Hydrogen in a lens-shaped cavity and an electric field

Hard paraboloids keep an electron to r + z < 4 and r − z < 6, with H = −½∇² − 1/r + 0.2z, in atomic units. Enclose E, the lowest level with L_z = 2, in the 3D continuum.

Bounds are rounded outwards (lower ones down, upper ones up), as are the least and greatest ratios before they are added. Gaps come from the printed numbers.

The cavity runs from z = −3 to 2, so the free atom gives E ≥ −1/18 − 0.6.

With ξ = r + z, η = r − z and ψ = (x + iy)² f(ξ)g(η), r(H − ε)ψ/ψ = α(ξ) + β(η) − 1, where
  αf = −ξf″ − 3f′ + (0.05ξ² − ½εξ)f,
  βg = −ηg″ − 3g′ + (−0.05η² − ½εη)g.
For positive f and g that vanish at the wall, min α + min β ≥ 1 proves E ≥ ε, and max α + max β ≤ 1 proves E ≤ ε, since (H − ε)ψ/ψ then has one sign (Barta). Put ξ = 4t in f and η = 6t in g, with derivatives in t from now on. When a quotient's numerator and denominator are expanded in t^j(1 − t)^(n − j), it is a weighted mean of the ratios of their coefficients.

At ε = 0.5:
  αf = −0.25t f″ − 0.75f′ − (t − 0.8t²)f, and a finite α needs f″(1) = −3f′(1),
  f = (1 − t)(6 − 5t + t²) = 6 − 11t + 6t² − t³,
  α = (8.25 − 9.75t + 9.8t² − 5t³ + 0.8t⁴)/(6 − 5t + t²),
  with ratios 8.25/6 ≈ 1.375, 23.25/19 ≈ 1.224, 30.05/22 ≈ 1.366, 18.35/11 ≈ 1.668, 4.1/2 ≈ 2.050.
  6βg = −t g″ − 3g′ − (9t + 10.8t²)g, and a finite β needs g″(1) = −3g′(1),
  g = (1 − t)(2 + t + 3t² − 6t³ + 2t⁴) = 2 − t + 2t² − 9t³ + 8t⁴ − 2t⁵,
  β = (3 − 31t + 91.4t² − 107.8t³ + 21.6t⁴ + 46.8t⁵ − 21.6t⁶)/[6(2 + t + 3t² − 6t³ + 2t⁴)],
  with ratios 3/12 ≈ 0.250, −13/78 ≈ −0.167, −18.6/228 ≈ −0.082, 7.8/336 ≈ 0.023, −18.4/252 ≈ −0.073, −4.8/90 ≈ −0.053, 2.4/12 ≈ 0.200.
Since 1.22 − 0.17 > 1, E ≥ 0.5.

At ε = 0.8:
  αf = −0.25t f″ − 0.75f′ − (1.6t − 0.8t²)f,
  f = (1 − t)(6 − 4t − t² + t³) = 6 − 10t + 3t² + 2t³ − t⁴,
  α = (7.5 − 8.1t + 5.2t² − 1.6t³ − 2.4t⁴ + 0.8t⁵)/(6 − 4t − t² + t³),
  with ratios 7.5/6 ≈ 1.250, 29.4/26 ≈ 1.131, 47.8/43 ≈ 1.112, 40.4/34 ≈ 1.188, 15.1/13 ≈ 1.162, 1.4/2 ≈ 0.700.
  βg = −(1/6)t g″ − 0.5g′ − (2.4t + 1.8t²)g,
  g = (1 − t)(1 + 3t + 3t² − 8t³ + 3t⁴) = 1 + 2t − 11t³ + 11t⁴ − 3t⁵,
  β = (−1 − 3.4t + 17.5t² − 30.1t³ + 13.8t⁴ + 7.2t⁵ − 5.4t⁶)/(1 + 3t + 3t² − 8t³ + 3t⁴),
  with ratios −1/1 ≈ −1.000, −9.4/9 ≈ −1.044, −14.5/33 ≈ −0.439, −14.1/54 ≈ −0.261, −20.5/42 ≈ −0.488, −8.5/15 ≈ −0.567, −1.4/2 ≈ −0.700.
Since 1.25 − 0.26 < 1, E ≤ 0.8.

Polynomials fitted to flatten α and β do better, and are checked exactly. Numerical solutions guide the fits and each ε. The ranges are taken at ε ≈ E, and gaps are relative to the rise 0.709 above the free level. Degree 2 gave no enclosure.
degree | range of α | range of β | lower | upper | relative gap | seconds
3 | 0.21 | 0.35 | 0.55 | 1.02 | 0.66 | 0.2
4 | 0.099 | 0.35 | 0.56 | 0.78 | 0.31 | 0.1
6 | 0.0012 | 0.0098 | 0.6512 | 0.6559 | 0.0066 | 0.1
8 | 6.1e-6 | 2.5e-4 | 0.65349 | 0.65361 | 1.7e-4 | 0.2
11 | 1.8e-9 | 2.9e-7 | 0.65355418 | 0.65355431 | 1.8e-7 | 0.2
15 | 3.0e-13 | 2.1e-10 | 0.653554245644 | 0.653554245737 | 1.3e-10 | 0.3
α and β approach the separation constants 1.269 and −0.269 (uncertified).

Varying the limit on r + z:
limit on r + z | lower | upper
2.8 | 1.012456 | 1.012457
3.6 | 0.742118 | 0.742119
4 | 0.653554 | 0.653555
5.6 | 0.457051 | 0.457052